Ground state of 17 particles with the inverse-cube repulsion 1/r³ on a prolate spheroid

17 identical classical particles lie on the spheroid ρ² + (z/1.5)² = 1 (ρ is the distance from the z axis). Each of the 136 pairs adds v = 1/r³, with r the straight-line distance. Enclose the lowest energy E₀ over all configurations.

Bounds are rounded outwards (lower ones down, upper ones up). Gaps come from the printed bounds, and shares of the gap are rounded so that they add up.

The tangent in r² at r = 2.19 gives v ≥ 0.23801 − 0.029777r² (rounded outwards). All points lie in a ball of squared radius 2.25, so Σ_pairs r² ≤ 650.25, and E₀ ≥ 13.0. A regular 17-gon at ρ = 1 has the distances 0.367, 0.722, 1.053, 1.347, 1.596, 1.79, 1.924, 1.991. Unrounded, they give v = 20.15, 2.652, 0.8568, 0.4088, 0.2460, 0.1743, 0.1405, 0.1266, so E₀ ≤ 421.

The best of 600 numerical descents (point group D5h), with its particles grouped by place on the meridian, and with distances and energies from the unrounded positions:
particles | ρ | z | azimuths φ (°) | nearest r | Σv within
1 | 0 | 1.5 | – | 1.033 | 0
5 | 0.816 | 0.867 | 0 72 144 216 288 | 0.959 | 6.997
5 | 1 | 0 | 36 108 180 252 324 | 1.047 | 3.804
5 | 0.816 | −0.867 | 0 72 144 216 288 | 0.959 | 6.997
1 | 0 | −1.5 | – | 1.033 | 0
Pairs between rows add 4.535 (1 with 2), 0.853 (1 with 3), 0.319 (1 with 4), 0.037 (1 with 5), 11.323 (2 with 3), 3.040 (2 with 4), 0.319 (2 with 5), 11.323 (3 with 4), 0.853 (3 with 5), 4.535 (4 with 5). The total, verified and rounded up, gives E₀ ≤ 54.94.

Let K(x, x′) = Σ_m K_m(s, s′) cos m(φ − φ′), s being the place on the meridian. If each K_m is a positive semidefinite form in a few functions of s, then Σ_ij K, with i = j included, is a sum of squares. Subtracting it and sharing the one-body terms among the pairs gives E₀ ≥ 136 min [v − 2K(x, x′) + W(x) + W(x′)] with W = −K(x, x)/16. With functions adapted to the trial configuration above, a semidefinite program picks K at sampled positions, and the minimum is then bounded rigorously on small cells that cover all positions. Its dual, the relaxed optimum, is a pair distribution that no configuration need have. The table gives its (uncertified) particle count and mean z in zones cut midway between the rows above. Gaps are relative to 17a|v′(a)| = 57.8, with a = 0.959 the median nearest distance.
functions for m = 0, 1, … | relaxed optimum | lower bound | gap | seconds
4 2 1 | 3.16 at 1.49, 0.53 at 0.96, 9.6 at ≈0, 0.54 at −0.92, 3.17 at −1.49 | 34.6 | 35% | 6.6
6 3 3 1 | 1.45 at 1.39, 4.35 at 0.82, 5.66 at −0.02, 4.29 at −0.86, 1.25 at −1.38 | 46.09 | 15% | 6.3
8 6 5 3 2 1 | 0.8 at 1.47, 4.99 at 0.86, 5.44 at ≈0, 4.97 at −0.87, 0.8 at −1.47 | 53.88 | 1.8% | 6.5
11 9 7 6 5 4 3 1 | 1.01 at 1.46, 4.58 at 0.89, 5.84 at ≈0, 4.52 at −0.89, 1.05 at −1.45 | 54.47 | 0.81% | 9.4
13 12 11 10 9 8 7 5 4 2 1 | 1.05 at 1.45, 4.78 at 0.86, 5.34 at ≈0, 4.79 at −0.86, 1.04 at −1.45 | 54.56 | 0.66% | 23

A harmonic costs nothing on a thin ring where its own sum vanishes. On the trial's first row of 5, the unrounded angles give Σ_ij cos m(φ − φ′) = 0, 0, 0, 0, 25, 0, 0, 0, 0, 25 for m = 1 to 10. Of the best kernel's gap of 0.38 (with shares from unrounded values), 47% is the trial's Σ_ij K, led by m = 0 (31%) and m = 5 (16%). Passing from sampled positions to whole cells loses 20%, and the rest is pairs above the minimum.

The number n of particles with |z| < 1.5 cos(13π/32) ≈ 0.435 is 5 in the trial and 5.31 in the best kernel's relaxed optimum. Adding up the table's zones by their means would give 5.34, but the cut runs through a zone. Once n is fixed, pairs with two, one or no particles there can have separate minima. For n = 5 a new kernel gives 10 × 0.40147 + 60 × 0.40122 + 66 × 0.40127 ≥ 54.57. One more kernel is made for n = 0 to 4 together and one for n = 6 to 17 together (46 s in all), and each n takes the best bound from any kernel, the earlier ones included:
n | E, at least
0 | 54.65
1 | 54.63
2 | 54.61
3 | 54.59
4 to 8 | 54.57
9 to 11 | 54.58
12 to 13 | 54.59
14 to 15 | 54.60
16 to 17 | 54.61
No value of n is ruled out. In all, 54.57 ≤ E₀ ≤ 54.94, a gap of 0.64% against the tangent's 73%.